Ising model on the square-kagome lattice: how to share the energy among clusters

The infinite square-kagome lattice has sites (−1,−1), (1,−1), (−1,1), (1,1) of type A and (3,0), (0,3) of type B, repeated with periods (6,0) and (0,6), with metric R² = x² + y². Each site has a spin σ = ±1, and H = Σ J σᵢσⱼ − Σ h σᵢ, counting each pair once, with couplings labelled by symmetry class.

class | R² | example | pairs per site
1 | 4 | (−1,1) to (1,1), A–A | 2/3
2 | 5 | (1,1) to (3,0), A–B | 4/3
3 | 8 | (−1,−1) to (1,1), A–A | 1/3
4 | 16 | (1,1) to (5,1), A–A | 2/3

Bound the ground-state energy per site, E₀, for (J₁, J₂, J₃, J₄, h) = (5, 4, 3, −3, 4), (6, −3, 4, −1, 5) and (4, 4, 2, 1, 4).

With spatial averages M = ⟨σ⟩ and C = ⟨σᵢσⱼ⟩, the energy per site is E = (2/3)J₁C₁ + (4/3)J₂C₂ + (1/3)J₃C₃ + (2/3)J₄C₄ − (2/3)hM_A − (1/3)hM_B. If a cluster's energy ε averages to E over its symmetry images, then E₀ ≥ min ε. Equal shares divide each coefficient by the number of such terms in the cluster. Optimized shares, from a linear program, move weight between terms that are congruent under the lattice's symmetries. Consistent marginals also allow differences of congruent products that are not in H, which average to zero too. Every bound is checked exactly on all states. The clusters need not be nested, and a site's letter also stands for its value.

sites | cluster | terms in M_A, M_B, C₁, C₂, C₃, C₄ | states up to symmetry
7 | a (−1,−1), b (1,−1), c (5,−1), d (3,0), e (−1,1), f (1,1), g (5,1) | 6, 1, 5, 4, 2, 2 | 72
9 | a (−1,−1), b (1,−1), c (5,−1), d (7,−1), e (3,0), f (−1,1), g (1,1), k (5,1), l (7,1) | 8, 1, 8, 4, 4, 2 | 152
11 | a (−1,−1), b (1,−1), c (5,−1), d (7,−1), e (−3,0), f (3,0), g (9,0), k (−1,1), l (1,1), m (5,1), o (7,1) | 8, 3, 8, 8, 4, 2 | 576

For (5, 4, 3, −3, 4), take σ = −1 only where y ≡ 1 mod 4 (12-site cell). Its moments (M_A, M_B, C₁, C₂, C₃, C₄) are (0, 1/2, 0, −1/2, −1, 1), so E₀ ≤ −19/3. The table gives a lowest state of each cluster under equal shares, and its lower bounds. Gaps, in brackets, are relative to the ordering energy (a uniformly random configuration’s energy minus this one’s), 19/3. Consistent marginals gain nothing over optimized shares on these clusters.

sites | lowest state | equal | optimized
7 | +−−++−− | −73/9 (28%) | −19/3
9 | +−−+++−−+ | −29/3 (53%) | −19/3
11 | −++−+−+−++− | −79/9 (39%) | −19/3

So E₀ = −19/3. On 7 sites equal shares pick +−−++−−, which, averaged over the cluster's symmetries, gives ⟨cg⟩ = 1 but ⟨ab⟩ = −1, although these are congruent.

For (6, −3, 4, −1, 5), take σ = −1 only at (1,1), (5,1), (1,5), (5,5), with periods (12,0), (0,12) (24-site cell). Its moments are (1/2, 1, 0, 1/2, 0, 1), so E₀ ≤ −6. Gaps, in brackets, are relative to the ordering energy, 6. Consistent marginals gain nothing over optimized shares on these clusters.

sites | lowest state | equal | optimized
7 | −+++−++ | −359/45 (33%) | −6
9 | +++++−++− | −8 (33%) | −6
11 | +−−++−++−−+ | −59/9 (9.3%) | −6

So E₀ = −6. On 7 sites equal shares pick −+++−++, which gives ⟨a⟩ = −1 but ⟨c⟩ = 1.

For (4, 4, 2, 1, 4), take σ = −1 only where x − y ≡ 1, 2 mod 3 (6-site cell). Its moments are (0, 1, −1, 0, 1, −1), so E₀ ≤ −4. Gaps, in brackets, are relative to the ordering energy, 4. Consistent marginals gain nothing over optimized shares on these clusters.

sites | lowest state | equal | optimized
7 | +−−++−− | −236/45 (31%) | −4
9 | +−−+++−−+ | −20/3 (67%) | −4
11 | −++−+−+−++− | −52/9 (44%) | −4

So E₀ = −4. On 7 sites equal shares pick +−−++−−, which gives ⟨bf⟩ = 1 but ⟨ab⟩ = −1.

The linear programs for the two largest clusters took 0.06 s on 9 sites and 0.2 s on 11 sites.